Keeping one direction of a positive remainder for a quadratic-plus-quartic potential on the line

(a) A particle on the line has H = −d²/dx² + V with V = x⁴ − 4x² (ħ²/2m = 1). E₀ is its lowest energy. Compare V with a solvable potential, then improve that bound by the Cauchy–Schwarz inequality.
(b) As in (a), with V = 2x⁴ − 4x².
(c) As in (a), with V = 4x⁴ − 4x².

Bounds are rounded outwards (lower ones down, upper ones up). Percentages come from the rounded numbers as printed.

(a) The ground state has no node, so work among even states. By symmetry all formulas are written for x > 0.

With the harmonic potential V₀ = x², H₀ has levels eₙ = 4n + 1. It has φ = e^(−x²/2) at energy e₀ = 1 and a gap Δ = 4 above it. The remainder P = V − V₀ + 25/4 is nonnegative,
  V − V₀ + 25/4 = x⁴ − 5x² + 25/4 = (x² − 5/2)² ≥ 0
and dropping it gives E₀ ≥ 1 − 25/4 = −21/4.

Keep instead P ≥ |Pφ⟩⟨Pφ|/⟨P⟩ and H₀ ≥ e₀ + Δ(1 − |φ⟩⟨φ|). Their sum exceeds e₀ by at least the lower eigenvalue δ of a 2 × 2 matrix on the span of φ and Pφ, with trace Δ + ⟨P²⟩/⟨P⟩ and determinant Δ⟨P⟩. Averaging over the normalized φ², ⟨xⁿ⁺²⟩/⟨xⁿ⟩ = (n + 1)/2, so ⟨x²⟩ = 1/2, ⟨x⁴⟩ = 3/4, ⟨x⁶⟩ = 15/8 and ⟨x⁸⟩ = 105/16. Then
  ⟨P⟩ = ⟨x⁴ − 5x² + 25/4⟩ = 3/4 − 5/2 + 25/4 = 9/2
  ⟨P²⟩ = ⟨x⁸ − 10x⁶ + 75x⁴/2 − 125x²/2 + 625/16⟩ = 105/16 − 75/4 + 225/8 − 125/4 + 625/16 = 95/4
  trace = 4 + (95/4)/(9/2) = 167/18 and determinant = 18
so E₀ ≥ −21/4 + δ = −21/4 + 167/36 − √((167/36)² − 18) > −2.49. From above, φ itself gives E₀ ≤ −21/4 + 9/2 = −3/4 = −0.75.

Take ψ = (1 + 5x²/2)φ with φ = e^(−3x²/4), so that ψ′/φ = 7x/2 − 15x³/4. Averaging over the normalized φ², ⟨xⁿ⁺²⟩/⟨xⁿ⟩ = (n + 1)/3, so ⟨x²⟩ = 1/3, ⟨x⁴⟩ = 1/3, ⟨x⁶⟩ = 5/9 and ⟨x⁸⟩ = 35/27. Then
  norm = ⟨25x⁴/4 + 5x² + 1⟩ = 25/12 + 5/3 + 1 = 19/4
  kinetic = ⟨225x⁶/16 − 105x⁴/4 + 49x²/4⟩ = 125/16 − 35/4 + 49/12 = 151/48
  potential = ⟨25x⁸/4 − 20x⁶ − 19x⁴ − 4x²⟩ = 875/108 − 100/9 − 19/3 − 4/3 = −1153/108
and E₀ ≤ (151/48 − 1153/108)/(19/4) = −3253/2052 < −1.58.

So −2.49 ≤ E₀ ≤ −1.58, a gap of 40% of the zero-point energy (2.29). Numerically (uncertified) E₀ ≈ −1.710. On the same scale the lower bounds −5.25 and −2.49 miss it by 155% and 34%, and the upper bounds −0.75 and −1.58 by 42% and 5.7%. The projection recovers 78% of what dropping P lost. Temple's inequality can't use this φ and this gap, because ⟨P⟩ ≥ Δ.

(b) With the harmonic potential V₀ = 9x²/4, H₀ has levels eₙ = (3/2)(4n + 1). It has φ = e^(−3x²/4) at energy e₀ = 3/2 and a gap Δ = 6 above it. The remainder P = V − V₀ + 5 is nonnegative,
  V − V₀ + 5 = 2x⁴ − 25x²/4 + 5 = 2(x² − 25/16)² + 15/128 ≥ 0
and dropping it gives E₀ ≥ 3/2 − 5 = −7/2.

Averaging over the normalized φ², ⟨xⁿ⁺²⟩/⟨xⁿ⟩ = (n + 1)/3, so ⟨x²⟩ = 1/3, ⟨x⁴⟩ = 1/3, ⟨x⁶⟩ = 5/9 and ⟨x⁸⟩ = 35/27. Then
  ⟨P⟩ = ⟨2x⁴ − 25x²/4 + 5⟩ = 2/3 − 25/12 + 5 = 43/12
  ⟨P²⟩ = ⟨4x⁸ − 25x⁶ + 945x⁴/16 − 125x²/2 + 25⟩ = 140/27 − 125/9 + 315/16 − 125/6 + 25 = 6545/432
  trace = 6 + (6545/432)/(43/12) = 15833/1548 and determinant = 43/2
so E₀ ≥ −7/2 + δ = −7/2 + 15833/3096 − √((15833/3096)² − 43/2) > −0.544. From above, φ itself gives E₀ ≤ −7/2 + 43/12 = 1/12 < 0.084.

Take ψ = (1 + x²)φ with φ = e^(−x²), so that ψ′/φ = −2x³. Averaging over the normalized φ², ⟨xⁿ⁺²⟩/⟨xⁿ⟩ = (n + 1)/4, so ⟨x²⟩ = 1/4, ⟨x⁴⟩ = 3/16, ⟨x⁶⟩ = 15/64 and ⟨x⁸⟩ = 105/256. Then
  norm = ⟨x⁴ + 2x² + 1⟩ = 3/16 + 1/2 + 1 = 27/16
  kinetic = ⟨4x⁶⟩ = 15/16
  potential = ⟨2x⁸ − 6x⁴ − 4x²⟩ = 105/128 − 9/8 − 1 = −167/128
and E₀ ≤ (15/16 − 167/128)/(27/16) = −47/216 < −0.217.

So −0.544 ≤ E₀ ≤ −0.217, a gap of 19% of the zero-point energy (1.74). Numerically (uncertified) E₀ ≈ −0.2608. On the same scale the lower bounds −3.500 and −0.544 miss it by 186% and 16%, and the upper bounds 0.084 and −0.217 by 20% and 2.5%. The projection recovers 91% of what dropping P lost.

(c) With the harmonic potential V₀ = 4x², H₀ has levels eₙ = 2(4n + 1). It has φ = e^(−x²) at energy e₀ = 2 and a gap Δ = 8 above it. The remainder P = V − V₀ + 4 is nonnegative,
  V − V₀ + 4 = 4x⁴ − 8x² + 4 = 4(x² − 1)² ≥ 0
and dropping it gives E₀ ≥ 2 − 4 = −2.

Averaging over the normalized φ², ⟨xⁿ⁺²⟩/⟨xⁿ⟩ = (n + 1)/4, so ⟨x²⟩ = 1/4, ⟨x⁴⟩ = 3/16, ⟨x⁶⟩ = 15/64 and ⟨x⁸⟩ = 105/256. Then
  ⟨P⟩ = ⟨4x⁴ − 8x² + 4⟩ = 3/4 − 2 + 4 = 11/4
  ⟨P²⟩ = ⟨16x⁸ − 64x⁶ + 96x⁴ − 64x² + 16⟩ = 105/16 − 15 + 18 − 16 + 16 = 153/16
  trace = 8 + (153/16)/(11/4) = 505/44 and determinant = 22
so E₀ ≥ −2 + δ = −2 + 505/88 − √((505/88)² − 22) > 0.432. From above, φ itself gives E₀ ≤ −2 + 11/4 = 3/4 = 0.75.

Take ψ = (1 + 3x²/2)φ with φ = e^(−3x²/2), so that ψ′/φ = −9x³/2. Averaging over the normalized φ², ⟨xⁿ⁺²⟩/⟨xⁿ⟩ = (n + 1)/6, so ⟨x²⟩ = 1/6, ⟨x⁴⟩ = 1/12, ⟨x⁶⟩ = 5/72 and ⟨x⁸⟩ = 35/432. Then
  norm = ⟨9x⁴/4 + 3x² + 1⟩ = 3/16 + 1/2 + 1 = 27/16
  kinetic = ⟨81x⁶/4⟩ = 45/32
  potential = ⟨9x⁸ + 3x⁶ − 8x⁴ − 4x²⟩ = 35/48 + 5/24 − 2/3 − 2/3 = −19/48
and E₀ ≤ (45/32 − 19/48)/(27/16) = 97/162 < 0.599.

So 0.432 ≤ E₀ ≤ 0.599, a gap of 11% of the zero-point energy (1.59). Numerically (uncertified) E₀ ≈ 0.5889. On the same scale the lower bounds −2.000 and 0.432 miss it by 163% and 9.9%, and the upper bounds 0.750 and 0.599 by 10% and 0.64%. The projection recovers 94% of what dropping P lost.